Certifying the spin gap of as-indacene in the extended Hubbard model

The molecule is C₁₂H₈, with the SMILES C1=CC2=CC=C3C=CC=C3C2=C1. Its 12 carbons, numbered in that order, have one π orbital each, and the 14 bonds are 1–2–…–12, 1–12, 3–11 and 6–10. The Hamiltonian is H = −Σ tᵢⱼhᵢⱼ + U Σ nᵢ↑nᵢ↓ + V Σ (nᵢ − 1)(nⱼ − 1), where hᵢⱼ = Σσ (c†ᵢσ cⱼσ + h.c.) hops along a bond. The hopping tᵢⱼ is 0.9 on 3–11 and 6–10, and 1 on the other bonds, with U = 4 and V = 1.5 on the bonds.

For 12 π electrons in this finite lattice model, E(S) is the lowest energy with total spin S. Which spin lies lowest, and by how much?

Bounds are rounded outwards (lower ones down, upper ones up). Gaps and ratios come from the rounded numbers.

The Hückel levels are −2.403, −1.908, −1.434, −1, −0.831, −0.285, −0.225, 1, 1.373, 1.689, 1.773 and 2.251, so 12 free electrons close a shell below a gap of 0.060. Atom by atom, the frontier orbitals are (0.27, 0.40, −0.15, −0.12, 0.12, 0.15, −0.40, −0.27, 0.32, 0.36, −0.36, −0.32) at −0.285 and (0.21, −0.31, −0.28, 0.37, 0.37, −0.28, −0.31, 0.21, 0.36, −0.13, −0.13, 0.36) at −0.225. The odd ring on atoms 6, 7, 8, 9 and 10 puts the graph outside Lieb's theorem. The table has the first four of the seven possible spins.

S | multiplets | free electrons | E(S) ≤ (Lanczos vector)
0 | 226,512 | −15.72 | −9.407
1 | 382,239 | −15.66 | −9.275
2 | 196,625 | −13.83 | −7.943
3 | 44,044 | −11.46 | −6.366

The trial states suggest Δ = E(1) − E(0) ≈ 0.132, but a positive lower bound on Δ needs a lower bound on E(1) above −9.407. We minimize ⟨H⟩ over moments for which ⟨A†B⟩ is a positive semidefinite matrix, and verify the dual solution in interval arithmetic. The sector enters as ⟨A†Z⟩ = 0 for Z = Σnᵢ − 12 and the total Sᶻ − S and S⁺, which annihilate a multiplet's top state. Moments are averaged over the symmetry (1↔8, 2↔7, 3↔6, 4↔5, 9↔12, 10↔11). Rung 0 draws A and B from 1, cᵢσ, nᵢ, nᵢ↑nᵢ↓, cᵢ↑cᵢ↓ and the spins Sᵢ, and each later rung adds a family, all together with adjoints, spin-rotated images and i ↔ j.

rung | added | moments | seconds | E(0) ≥ | E(1) ≥ | Δ ≥ | Δ ≤
0 | – | 258 and 468 | 0.6 | −15.649 | −15.646 | −6.239 | 6.374
1 | nᵢ↓cᵢ↑ on the 12 atoms | 360 and 672 | 0.7 | −13.620 | −13.307 | −3.900 | 4.345
2 | c†ᵢσ cⱼσ′ and cᵢσ cⱼσ′ on the 14 bonds | 904 and 2126 | 15 | −11.325 | −10.729 | −1.322 | 2.050
3 | Sᶻᵢcⱼ↑ + S⁻ᵢcⱼ↓ on the 14 bonds | 1332 and 2982 | 25 | −10.839 | −10.509 | −1.102 | 1.564
4 | nᵢcⱼ↑ on the 14 bonds | 2054 and 4446 | 70 | −10.551 | −10.201 | −0.794 | 1.276

No rung proves Δ > 0: the last leaves 0.926 between the bounds on E(1), which is 7.0 times the expected gap. The differences of each rung's two lower bounds, 0.313, 0.596, 0.330 and 0.350 from rung 1 on, are only estimates. At rung 2, a rotation-invariant mixture with only ⟨S²⟩ ≥ 2 has 904 moments and gives E(1) ≥ −11.218, a loss of 0.489. Keeping Sᶻ = 1 but dropping the condition on S⁺ gives −10.730, a loss of 0.001.

Some uncertified moments at rung 4, beside the symmetry-averaged trial states', are:

moment | S = 0, optimum | S = 0, trial | S = 1, optimum | S = 1, trial
⟨Sᶻ₁⟩ | 0.000 | 0.000 | 0.053 | −0.022
⟨Sᶻ₂⟩ | 0.000 | 0.000 | 0.134 | 0.206
⟨Sᶻ₃⟩ | 0.000 | 0.000 | 0.053 | 0.017
⟨Sᶻ₄⟩ | 0.000 | 0.000 | 0.072 | 0.064
⟨Sᶻ₉⟩ | 0.000 | 0.000 | 0.128 | 0.189
⟨Sᶻ₁₀⟩ | 0.000 | 0.000 | 0.060 | 0.047
⟨h₁₂⟩ | 1.136 | 1.169 | 1.112 | 1.129
⟨h₁,₁₂⟩ | 1.108 | 1.072 | 1.112 | 1.194
⟨h₂₃⟩ | 1.027 | 0.894 | 0.963 | 0.834
⟨h₃₄⟩ | 1.043 | 1.200 | 1.046 | 1.185
⟨h₃,₁₁⟩ | 0.781 | 0.641 | 0.817 | 0.812
⟨h₄₅⟩ | 1.228 | 1.079 | 1.171 | 1.109
⟨h₉,₁₀⟩ | 1.067 | 0.987 | 0.984 | 0.799
⟨h₁₀,₁₁⟩ | 0.979 | 1.115 | 0.994 | 1.167
electrons per orbital at −1.000 | 1.802 | 1.835 | 1.757 | 1.811
electrons per orbital at −0.831 | 1.710 | 1.798 | 1.651 | 1.785
electrons per orbital at −0.285 | 1.130 | 1.147 | 1.126 | 1.056
electrons per orbital at −0.225 | 1.071 | 0.902 | 1.096 | 1.044

For other values of V the first rungs give these lower bounds on Δ.

V | E(0) ≤ | E(1) ≤ | difference | rung 1 | rung 2
0 | −7.303 | −7.148 | 0.155 | −1.124 | −1.063
0.5 | −7.882 | −7.722 | 0.160 | −1.807 | −1.131
1 | −8.566 | −8.409 | 0.157 | −2.705 | −1.208
2 | −10.533 | −10.524 | 0.009 | −5.475 | −1.698
4 | −25.303 | −25.301 | 0.002 | −6.550 | −1.627